A local average in the hard-core lattice gas on the bilayer kagome lattice

The infinite bilayer kagome lattice has sites A to F in each cell (x,y). The bonds are A–B, A–C, A–C(−1,0), A–E, A–E(0,−1), B–D, B–D(−1,0), B–F, B–F(0,−1), C–D, C–E, C–E(1,−1), D–F, D–F(1,−1), E–F and their translates, where a bare letter means cell 0. Each site holds n = 0 or 1 particles. The Boltzmann weight has a factor (1 − nᵢnⱼ) for each bond. Bound ⟨nᵢ⟩ on site D, averaged over the lattice's symmetries, in any periodic Gibbs state.

Bounds are rounded outwards (lower ones down, upper ones up), and the gaps between them come from the printed numbers.

Averaging over lattice symmetries keeps a state Gibbs. In a Gibbs state any finite set of free sites has Boltzmann probabilities given its boundary (the Dobrushin–Lanford–Ruelle equations), but the boundary's distribution is unknown. So any quantity's average lies between its least and greatest conditional mean, and terms that average to zero by symmetry may be added to it first. The tables give these conditional means, with one boundary state for each distinct row of means, and in each ⟨X⟩ is the wanted average. Boundary states that break an exclusion, or leave the free sites no allowed state, cannot occur and are left out.

Let site 0 = A be free, with the boundary 1 = B, 2 = C, 3 = C(−1,0), 4 = E, 5 = E(0,−1). Take X = n₀, Y = (n₁ + n₂ + n₃ + n₄ + n₅)/5 and V = n₁. By symmetry ⟨X⟩ = ⟨Y⟩ and ⟨X⟩ = ⟨V⟩.
boundary | odds 0:1 | X | Y | V | X − (5/7)(X − Y) | X − (5/8)(X − Y) + (1/8)(X − V)
00000 | 1:1 | 1/2 | 0 | 0 | 1/7 | 1/4
00001 | 1:0 | 0 | 1/5 | 0 | 1/7 | 0.125
00011 | 1:0 | 0 | 2/5 | 0 | 0.286 | 1/4
10000 | 1:0 | 0 | 1/5 | 1 | 1/7 | 0
10001 | 1:0 | 0 | 2/5 | 1 | 0.286 | 0.125
10011 | 1:0 | 0 | 3/5 | 1 | 0.429 | 1/4
X − (5/7)(X − Y) is least at 00000, 00001 and 10000, so ⟨X⟩ ≥ 1/7. X − (5/8)(X − Y) + (1/8)(X − V) is greatest at 00000, 00011 and 10011, so ⟨X⟩ ≤ 1/4.

Let sites 0 = C(−1,0) and 1 = A be free, with the boundary 2 = A(−1,0), 3 = D(−1,0), 4 = E(−1,0), 5 = E(0,−1), 6 = B, 7 = C, 8 = E. Take X = (n₀ + n₁)/2, Y = (n₂ + n₃ + n₄ + n₅ + n₆ + n₇ + n₈)/7, V = n₅ and W = (n₃ + n₆)/2. By symmetry ⟨X⟩ = ⟨Y⟩, ⟨X⟩ = ⟨V⟩ and ⟨X⟩ = ⟨W⟩.
boundary | odds 00:01:10 | X | Y | V | W | X − (1/2)(X − Y) − (1/14)(X − V) | X − (7/18)(X − Y) − (1/18)(X − V) + (1/9)(X − W)
0000000 | 1:1:1 | 1/3 | 0 | 0 | 0 | 1/7 | 2/9
0000001 | 1:0:1 | 1/4 | 1/7 | 0 | 0 | 0.179 | 2/9
0000100 | 1:0:1 | 1/4 | 1/7 | 0 | 1/2 | 0.179 | 0.167
0000101 | 1:0:1 | 1/4 | 2/7 | 0 | 1/2 | 0.250 | 2/9
0001000 | 1:0:0 | 0 | 1/7 | 1 | 0 | 1/7 | 0.111
0001001 | 1:0:0 | 0 | 2/7 | 1 | 0 | 0.214 | 0.167
0001100 | 1:0:0 | 0 | 2/7 | 1 | 1/2 | 0.214 | 0.111
0001101 | 1:0:0 | 0 | 3/7 | 1 | 1/2 | 0.286 | 0.167
0010001 | 1:0:0 | 0 | 2/7 | 0 | 0 | 1/7 | 0.111
0010100 | 1:0:0 | 0 | 2/7 | 0 | 1/2 | 1/7 | 0.056
0010101 | 1:0:0 | 0 | 3/7 | 0 | 1/2 | 0.214 | 0.111
0011001 | 1:0:0 | 0 | 3/7 | 1 | 0 | 0.286 | 2/9
0011101 | 1:0:0 | 0 | 4/7 | 1 | 1/2 | 0.357 | 2/9
X − (1/2)(X − Y) − (1/14)(X − V) is least at 0000000, 0001000 and two other rows, so ⟨X⟩ ≥ 1/7. X − (7/18)(X − Y) − (1/18)(X − V) + (1/9)(X − W) is greatest at 0000000, 0000001 and three other rows, so ⟨X⟩ ≤ 2/9.

Using every such identity gives a linear program for the boundary states' probabilities. Each row below adds one set of free sites, which replaces any that it contains. Gaps are relative to |⟨nᵢ⟩|, which is 0.190 at the last row's midpoint.
region added | unknowns | ⟨nᵢ⟩ ≥ | ⟨nᵢ⟩ ≤ | gap | time
each single site | 8 | 0.142 | 0.250 | 57% | 0.02 s
C(−1,0), A | 30 | 0.142 | 0.210 | 36% | 0.03 s
A, B | 41 | 0.142 | 0.210 | 36% | 0.05 s
E(0,−1), C(−1,0), A | 33 | 0.142 | 0.199 | 30% | 0.04 s
A, C, A(1,0) | 132 | 0.171 | 0.198 | 14% | 0.1 s
C(−1,0), D(−1,0), A, B | 165 | 0.176 | 0.197 | 11% | 0.2 s
E(0,−1), C(−1,0), D(−1,0), A, B | 253 | 0.177 | 0.197 | 11% | 0.3 s
C(0,−1), E(0,−1), A(1,−1), E(1,−1), A, C | 378 | 0.184 | 0.197 | 6.8% | 0.6 s
A, C, D, E, F, A(1,0), A(0,1) | 735 | 0.1866 | 0.1935 | 3.6% | 3 s
C(0,−1), D(0,−1), E(0,−1), F(0,−1), A(1,−1), A, B, C | 1,320 | 0.1866 | 0.1935 | 3.6% | 29 s

In row 7, the range is [0.000, 0.334] from one region and its own symmetries alone, [0.156, 0.208] with identities between single sites and [0.174, 0.198] with those between pairs. The largest shifts, in total variation, that each neighbour alone can cause in a site's distribution sum to as much as 5×1/2 = 2.50, so Dobrushin's criterion does not apply. With an added weight w^(nᵢ) for each site, row 7 gives [0.167, 0.183] at w = 4/5, [0.171, 0.189] at w = 7/8, [0.182, 0.205] at w = 8/7 and [0.185, 0.211] at w = 5/4.